A particle in a convex heptagon

The vertices are A(0, 0), B(3, 0), C(6, 1), D(8, 2), E(6, 4), F(3, 4) and G(1, 2). Bound the lowest eigenvalue λ of the continuum −∇² with hard walls.

Bounds are rounded outwards (lower ones down, upper ones up), and mean energies are rounded up. Gaps and errors come from the printed bounds.

Each side has a linear function d that vanishes on it, and a point's distance from it is d/|∇d|.

side | function | length | value at (4, 2) | length/distance
AB | d₁ = y | 3 | 2 | 3/2
BC | d₂ = 3y + 3 − x | √10 | 5 | 2
CD | d₃ = 2y + 4 − x | √5 | 4 | 5/4
DE | d₄ = 10 − x − y | 2√2 | 4 | 1
EF | d₅ = 4 − y | 3 | 2 | 3/2
FG | d₆ = x + 1 − y | 2√2 | 3 | 4/3
GA | d₇ = 2x − y | √5 | 6 | 5/6

The area is S = 20.5, the perimeter P = 19.2913, and the last column adds up to Q = 9.4167. As d₂ + 2d₅ + d₆ = 12, the inradius is R ≤ 12/(√10 + 2 + √2) ≤ 1.825. With j = 2.4048255… the first zero of J₀, the classical inequalities for convex regions give:

name | inequality | bound
Hersch | λ ≥ (π/2R)² | 0.7408
Makai | λ ≥ (πP/4S)² | 0.5462
Faber–Krahn | λ ≥ πj²/S | 0.8862
Pólya–Szegő | λ ≤ j²Q/2S | 1.329
Pólya | λ ≤ (πP/2S)² | 2.186

Next, |∇ψ|² = (11/56)(∂xψ + 2∂yψ)² + (1/24)(3∂xψ − 2∂yψ)² + (1/21)(3∂xψ − ∂yψ)². The longest chords in these directions are 2×(1, 2) (between F and (1, 0)), (9/7)×(3, −2) (between F and (48/7, 10/7)) and (7/4)×(3, −1) (between D and (11/4, 15/4)). On a chord t×v, the squared derivative along v costs at least π²/t², so λ ≥ π²(11/224 + 49/1944 + 16/1029) ≥ 0.8869.

Barta's bound is the infimum of −∇²φ/φ for a positive φ. With φ = d₁^0.4 d₂^0.4 d₃^0.6 d₄^0.6 d₅^0.5 d₆^0.6 d₇^0.4 that ratio is

0.24/d₁² + 2.4/d₂² + 1.2/d₃² + 0.48/d₄² + 0.25/d₅² + 0.48/d₆² + 1.2/d₇² − 0.96/(d₁d₂) − 0.96/(d₁d₃) + 0.48/(d₁d₄) + 0.4/(d₁d₅) + 0.48/(d₁d₆) + 0.32/(d₁d₇) − 3.36/(d₂d₃) + 0.96/(d₂d₄) + 1.2/(d₂d₅) + 1.92/(d₂d₆) + 1.6/(d₂d₇) + 0.72/(d₃d₄) + 1.2/(d₃d₅) + 2.16/(d₃d₆) + 1.92/(d₃d₇) − 0.6/(d₄d₅) + 0.48/(d₄d₇) − 0.6/(d₅d₆) − 0.4/(d₅d₇) − 1.44/(d₆d₇).

Exact Bernstein coefficients on 16 triangles show it to be at least 0.799. At (3.9, 2.6), where d = (2.6, 6.9, 5.3, 3.5, 1.4, 2.3, 5.2), it is 0.8012. This bound is below Faber–Krahn's.

Crouzeix–Raviart elements prove λ₂ ≥ 2.02, so Temple's bound is mean − variance/(2.02 − mean). The trial states are d₁d₂d₃d₄d₅d₆d₇ times a polynomial. The mean energy and variance below belong to the polynomial that is best for Temple, and Rayleigh's upper bound has its own.

degree | terms | mean | variance | Temple | Rayleigh | gap/Rayleigh | time
0 | 1 | 1.318 | 1.71 | no bound | 1.318 | – | 10 ms
1 | 3 | 1.332 | 1.64 | no bound | 1.309 | – | 10 ms
2 | 6 | 1.277 | 1.22 | no bound | 1.205 | – | 20 ms
4 | 15 | 1.266 | 0.990 | no bound | 1.163 | – | 20 ms
6 | 28 | 1.253 | 0.8094 | 0.197 | 1.150 | 83% | 40 ms
8 | 45 | 1.239 | 0.6514 | 0.404 | 1.1441 | 65% | 70 ms

Lehmann–Goerisch with 896 quintic finite-element functions gives 1.140086 ≤ λ ≤ 1.140090. Measured from the latter, Temple's error at degree 8 is about 180 times Rayleigh's. At C, with 171.9°, ψ grows as r^1.05, but these polynomials as r².